Certifying the spin gap of benzofuran in the Pariser–Parr–Pople model

The molecule is C₈H₆O, with the SMILES c1ccc2occc2c1. Its nine heavy atoms, numbered in that order, have one π orbital each, and the 10 bonds are 1–2–…–9, 1–9 and 4–8. The Hamiltonian is H = −t Σ hᵢⱼ + Σ εᵢnᵢ + U Σ nᵢ↑nᵢ↓ + Σ Vᵢⱼ(nᵢ − zᵢ)(nⱼ − zⱼ), where hᵢⱼ = Σσ (c†ᵢσ cⱼσ + h.c.) hops along a bond. Here t = 2.4 eV and U = 11.26 eV. The site energy εᵢ is −12 eV on oxygen 5, and 0 elsewhere. The core charge zᵢ is 2 on atom 5, and 1 elsewhere. The geometry is idealized as flat, with bonds of 1.4 Å and regular rings. The last sum has each pair of atoms once. At r Å apart, Vᵢⱼ is Ohno's form U/√(1 + (Ur/14.4)²) rounded to 0.01 eV, which at the shortest distances gives 7.59 eV at 1.40 Å, 5.54 eV at 2.265 Å and 5.25 eV at 2.425 Å.

For 10 π electrons in this finite lattice model, E(S) is the lowest energy with total spin S. Which spin lies lowest, and by how much?

Bounds are rounded outwards (lower ones down, upper ones up). Gaps and percentages come from the rounded numbers.

The Hückel levels are −12.9479, −4.9458, −3.3282, −2.2680, −1.5415, 1.8762, 2.5457, 3.4586 and 5.1509 eV, so 10 free electrons close a shell below a gap of 3.4177 eV. Atom by atom, the frontier orbitals are (0.07, 0.39, 0.18, −0.27, −0.07, 0.57, 0.44, −0.29, −0.35) at −1.5415 eV and (0.002, 0.41, −0.32, −0.16, 0.13, −0.57, 0.32, 0.32, −0.41) at 1.8762 eV. The table has the first four of the five possible spins.

S | multiplets | free electrons | E(S) ≤ (Lanczos vector)
0 | 5,292 | −50.06 | −33.136
1 | 7,560 | −46.65 | −30.196
2 | 2,700 | −41.83 | −26.328
3 | 315 | −35.04 | −21.403

The trial states suggest Δ = E(1) − E(0) ≈ 2.940 eV, but a positive lower bound on Δ needs a lower bound on E(1) above −33.136 eV. We minimize ⟨H⟩ over moments for which ⟨A†B⟩ is a positive semidefinite matrix, and verify the dual solution in interval arithmetic. The sector enters as ⟨A†Z⟩ = 0 for Z = Σnᵢ − 10 and the total Sᶻ − S and S⁺, which annihilate a multiplet's top state. Rung 0 draws A and B from 1, cᵢσ, nᵢ, nᵢ↑nᵢ↓, cᵢ↑cᵢ↓ and the spins Sᵢ, and each later rung adds a family, all together with adjoints, spin-rotated images and i ↔ j.

rung | added | moments | seconds | E(0) ≥ | E(1) ≥ | Δ ≥ | Δ ≤
0 | – | 270 and 495 | 0.4 | −40.078 | −36.639 | −3.503 | 9.882
1 | nᵢ↓cᵢ↑ on the 9 atoms | 378 and 711 | 0.6 | −36.837 | −34.016 | −0.880 | 6.641
2 | c†ᵢσ cⱼσ′ and cᵢσ cⱼσ′ on the 10 bonds | 889 and 2091 | 9.5 | −34.274 | −31.860 | 1.276 | 4.078
3 | Sᶻᵢcⱼ↑ + S⁻ᵢcⱼ↓ on the 10 bonds | 1297 and 2907 | 17 | −34.041 | −31.552 | 1.584 | 3.845
4 | nᵢcⱼ↑ on the 10 bonds | 1974 and 4287 | 46 | −33.646 | −31.168 | 1.968 | 3.450

Rung 2 is the first to prove Δ > 0, and the last bracket is 50% as wide as the expected gap. For the other spins, rung 1 without the condition on S⁺ gives E(S) ≥ −29.615 eV for all S ≥ 2. So the ground state is a singlet, and these bounds put every other spin at least 1.968 eV higher. The differences of each rung's two lower bounds, 2.821, 2.414, 2.489 and 2.478 eV from rung 1 on, are only estimates. At rung 2, a rotation-invariant mixture with only ⟨S²⟩ ≥ 2 has 889 moments and gives E(1) ≥ −33.749 eV, a loss of 1.889 eV. Keeping Sᶻ = 1 but dropping the condition on S⁺ gives −31.868 eV, a loss of 0.008 eV.

Some uncertified moments at rung 4, beside the trial states', are:

moment | S = 0, optimum | S = 0, trial | S = 1, optimum | S = 1, trial
⟨Sᶻ₁⟩ | 0.000 | 0.000 | 0.069 | 0.006
⟨Sᶻ₂⟩ | 0.000 | 0.000 | 0.117 | 0.130
⟨Sᶻ₃⟩ | 0.000 | 0.000 | 0.155 | 0.180
⟨Sᶻ₄⟩ | 0.000 | 0.000 | 0.059 | 0.005
⟨Sᶻ₅⟩ | 0.000 | 0.000 | 0.061 | 0.050
⟨Sᶻ₆⟩ | 0.000 | 0.000 | 0.184 | 0.227
⟨Sᶻ₇⟩ | 0.000 | 0.000 | 0.124 | 0.135
⟨Sᶻ₈⟩ | 0.000 | 0.000 | 0.039 | 0.016
⟨h₁₂⟩ | 1.179 | 1.174 | 1.233 | 1.380
⟨h₁₉⟩ | 1.357 | 1.393 | 1.050 | 1.031
⟨h₂₃⟩ | 1.341 | 1.385 | 0.971 | 0.787
⟨h₃₄⟩ | 1.133 | 1.105 | 1.088 | 1.163
⟨h₄₅⟩ | 0.825 | 0.804 | 0.789 | 0.733
⟨h₄₈⟩ | 1.103 | 1.141 | 0.948 | 1.024
⟨h₅₆⟩ | 0.871 | 0.853 | 0.849 | 0.857
⟨h₆₇⟩ | 1.516 | 1.564 | 1.011 | 0.879
electrons per orbital at −2.2680 | 1.925 | 1.937 | 1.666 | 1.735
electrons per orbital at −1.5415 | 1.898 | 1.924 | 1.399 | 1.297
electrons per orbital at 1.8762 | 0.144 | 0.116 | 0.736 | 0.833
electrons per orbital at 2.5457 | 0.106 | 0.088 | 0.287 | 0.209